Three lower bounds compared for a hindered plane rotor

(a) A plane rotor has H = −d²/dθ² + V with V = (1/20) cos 2θ + (1/5) cos 3θ, on 2π-periodic functions and in units of its rotational constant. E₀ is its lowest energy. Bound E₀ by a solvable potential, by a factorization and by Temple's inequality.
(b) As in (a), with V = (1/10) cos 2θ + (1/5) cos 3θ.
(c) As in (a), with V = (1/5) cos 2θ + (1/5) cos 3θ.

Bounds are rounded outwards (lower ones down, upper ones up), and energy variances are rounded up. Gaps, percentages and ratios of misses come from the rounded numbers as printed.

(a) The ground state has no node, so work among states even in θ. With c = cos θ ∈ [−1, 1], V = 4c³/5 + c²/10 − 3c/5 − 1/20.

Without V, level n is n². Since
  V + 1/4 = 4c³/5 + c²/10 − 3c/5 + 1/5 = (4/5)(c − 1/2)²(c + 1) + c²/10 ≥ 0
min–max gives E₀ ≥ −1/4.

For real W(θ), integrating ‖ψ′ + Wψ‖² by parts gives H = A†A + U, with A = d/dθ + W and U = V + W′ − W². As A†A ≥ 0, E₀ ≥ inf U, and a number lies under U if the difference can be written with no negative term. With W = ac² sin θ, U = a²c⁶ − a²c⁴ + (3a + 4/5)c³ + c²/10 − (2a + 3/5)c − 1/20, and inf U is largest near a = −0.293. For W = −(7c²/24) sin θ,
  W′ = 7c/12 − 7c³/8 and W² = 49c⁴/576 − 49c⁶/576
  U = 49c⁶/576 − 49c⁴/576 − 3c³/40 + c²/10 − c/60 − 1/20
  U + 3/50 = (1/144)(c − 6/5)² + c²(c − 4/5)²[(49/576)(c + 4/5)² + 343/14400] + c²(1289/30000 − 83c/2250) ≥ 0
so E₀ ≥ −3/50 = −0.06.

Let E₁ be the next level in this sector. Without V, level n is n². Since
  V + 1/4 = 4c³/5 + c²/10 − 3c/5 + 1/5 = (4/5)(c − 1/2)²(c + 1) + c²/10 ≥ 0
min–max gives E₁ ≥ 1 − 1/4 = 3/4. If E₁ ≥ ρ, then (H − E₀)(H − ρ) ≥ 0, so a state of mean energy η < ρ and variance σ² gives Temple's bounds η − σ²/(ρ − η) ≤ E₀ ≤ η.

For ψ = 1, (H + 1/20)ψ = 4c³/5 + c²/10 − 3c/5. Averaging over the normalized measure, ⟨cⁿ⁺²⟩/⟨cⁿ⟩ = (n + 1)/(n + 2) and odd moments vanish, so ⟨c²⟩ = 1/2, ⟨c⁴⟩ = 3/8 and ⟨c⁶⟩ = 5/16. Then
  (ψ, (H + 1/20)ψ) = ⟨4c³/5 + c²/10 − 3c/5⟩ = 1/20
  ‖(H + 1/20)ψ‖² = ⟨16c⁶/25 + 4c⁵/25 − 19c⁴/20 − 3c³/25 + 9c²/25⟩ = 1/5 − 57/160 + 9/50 = 19/800
so η = −1/20 + 1/20 = 0 and σ² = 19/800 − (1/20)² = 17/800. Thus E₀ ≥ −(17/800)/(3/4) = −17/600 > −0.0284.

So −0.0284 ≤ E₀ ≤ 0.0000, a gap of 13% of the zero-point energy (0.224). Numerically (uncertified) E₀ ≈ −0.00254. On the same scale the lower bounds −0.2500, −0.0600 and −0.0284 miss it by 110%, 26% and 12%, and the upper by 1.1%. Here Temple's inequality comes 0.05746/0.02586 ≈ 2.2 times closer than the factorization.

(b) With c = cos θ ∈ [−1, 1], V = 4c³/5 + c²/5 − 3c/5 − 1/10.

Without V, level n is n². Since
  V + 11/40 = 4c³/5 + c²/5 − 3c/5 + 7/40 = (c − 5/12)²(4c/5 + 13/15) + (53/2160 − c/60) ≥ 0
min–max gives E₀ ≥ −11/40.

With W = (bc² + ac) sin θ, U = b²c⁶ + 2abc⁵ + (a² − b²)c⁴ + (−2ab + 3b + 4/5)c³ + (−a² + 2a + 1/5)c² − (2b + 3/5)c − a − 1/10, and inf U is largest near a = −0.0457 and b = −0.295. For W = (−3c²/10 − c/25) sin θ,
  W′ = −9c³/10 − 2c²/25 + 3c/5 + 1/25 and W² = −9c⁶/100 − 3c⁵/125 + 221c⁴/2500 + 3c³/125 + c²/625
  U = 9c⁶/100 + 3c⁵/125 − 221c⁴/2500 − 31c³/250 + 74c²/625 − 3/50
  U + 3/50 = c²(c − 4/5)²[(9/100)(c + 14/15)² + 111/2500] + c²(622/15625 − 219c/6250) ≥ 0
so E₀ ≥ −3/50 = −0.06.

Without V, level n is n². Since
  V + 3/10 = 4c³/5 + c²/5 − 3c/5 + 1/5 = (4/5)(c − 1/2)²(c + 1) + c²/5 ≥ 0
min–max gives E₁ ≥ 1 − 3/10 = 7/10.

For ψ = 1, (H + 1/10)ψ = 4c³/5 + c²/5 − 3c/5. Averaging over the normalized measure, ⟨cⁿ⁺²⟩/⟨cⁿ⟩ = (n + 1)/(n + 2) and odd moments vanish, so ⟨c²⟩ = 1/2, ⟨c⁴⟩ = 3/8 and ⟨c⁶⟩ = 5/16. Then
  (ψ, (H + 1/10)ψ) = ⟨4c³/5 + c²/5 − 3c/5⟩ = 1/10
  ‖(H + 1/10)ψ‖² = ⟨16c⁶/25 + 8c⁵/25 − 23c⁴/25 − 6c³/25 + 9c²/25⟩ = 1/5 − 69/200 + 9/50 = 7/200
so η = −1/10 + 1/10 = 0 and σ² = 7/200 − (1/10)² = 1/40. Thus E₀ ≥ −(1/40)/(7/10) = −1/28 > −0.036.

So −0.036 ≤ E₀ ≤ 0.000, a gap of 14% of the zero-point energy (0.254). Numerically (uncertified) E₀ ≈ −0.0035. On the same scale the lower bounds −0.275, −0.060 and −0.036 miss it by 107%, 22% and 13%, and the upper by 1.4%. Here Temple's inequality comes 0.0565/0.0325 ≈ 1.7 times closer than the factorization.

(c) With c = cos θ ∈ [−1, 1], V = 4c³/5 + 2c²/5 − 3c/5 − 1/5.

Without V, level n is n². Since
  V + 1/3 = 4c³/5 + 2c²/5 − 3c/5 + 2/15 = (c − 3/8)²(4c/5 + 493/520) + (27/520)(c − 1/72)² ≥ 0
min–max gives E₀ ≥ −1/3.

With W = (bc² + ac) sin θ, U = b²c⁶ + 2abc⁵ + (a² − b²)c⁴ + (−2ab + 3b + 4/5)c³ + (−a² + 2a + 2/5)c² − (2b + 3/5)c − a − 1/5, and inf U is largest near a = −0.134 and b = −0.303. For W = (−3c²/10 − 3c/20) sin θ,
  W′ = −9c³/10 − 3c²/10 + 3c/5 + 3/20 and W² = −9c⁶/100 − 9c⁵/100 + 27c⁴/400 + 9c³/100 + 9c²/400
  U = 9c⁶/100 + 9c⁵/100 − 27c⁴/400 − 19c³/100 + 31c²/400 − 1/20
  U + 3/40 = (c − 5/6)²[(9/100)c²(c + 4/3)² + (11/100)(c + 14/33)² + 157/11220] + (1/85)(c − 13/36)² ≥ 0
so E₀ ≥ −3/40 = −0.075.

Without V, level n is n². Since
  V + 1/3 = 4c³/5 + 2c²/5 − 3c/5 + 2/15 = (c − 3/8)²(4c/5 + 493/520) + (27/520)(c − 1/72)² ≥ 0
min–max gives E₁ ≥ 1 − 1/3 = 2/3.

For ψ = 1 − c²/6, Hψ = −2c⁵/15 − c⁴/15 + 9c³/10 − 7c²/30 − 3c/5 + 2/15. Averaging over the normalized measure, ⟨cⁿ⁺²⟩/⟨cⁿ⟩ = (n + 1)/(n + 2) and odd moments vanish, so ⟨c²⟩ = 1/2, ⟨c⁴⟩ = 3/8, ⟨c⁶⟩ = 5/16, ⟨c⁸⟩ = 35/128 and ⟨c¹⁰⟩ = 63/256. Then
  ‖ψ‖² = ⟨c⁴/36 − c²/3 + 1⟩ = 1/96 − 1/6 + 1 = 27/32
  (ψ, Hψ) = ⟨c⁷/45 + c⁶/90 − 17c⁵/60 − c⁴/36 + c³ − 23c²/90 − 3c/5 + 2/15⟩ = 1/288 − 1/96 − 23/180 + 2/15 = −1/720
  ‖Hψ‖² = ⟨4c¹⁰/225 + 4c⁹/225 − 53c⁸/225 − 13c⁷/225 + 901c⁶/900 − 169c⁵/450 − 313c⁴/300 + 13c³/25 + 67c²/225 − 4c/25 + 4/225⟩ = 7/1600 − 371/5760 + 901/2880 − 313/800 + 67/450 + 4/225 = 271/9600
so η = (−1/720)/(27/32) = −2/1215 and σ² = (271/9600)/(27/32) − (2/1215)² < 0.0335. Thus E₀ ≥ −2/1215 − 0.0335/(2/3 + 2/1215) > −0.0518.

So −0.0518 ≤ E₀ ≤ −0.0016, a gap of 16% of the zero-point energy (0.320). Numerically (uncertified) E₀ ≈ −0.00724. On the same scale the lower bounds −0.3334, −0.0750 and −0.0518 miss it by 102%, 21% and 14%, and the upper by 1.8%. Here Temple's inequality comes 0.06776/0.04456 ≈ 1.5 times closer than the factorization.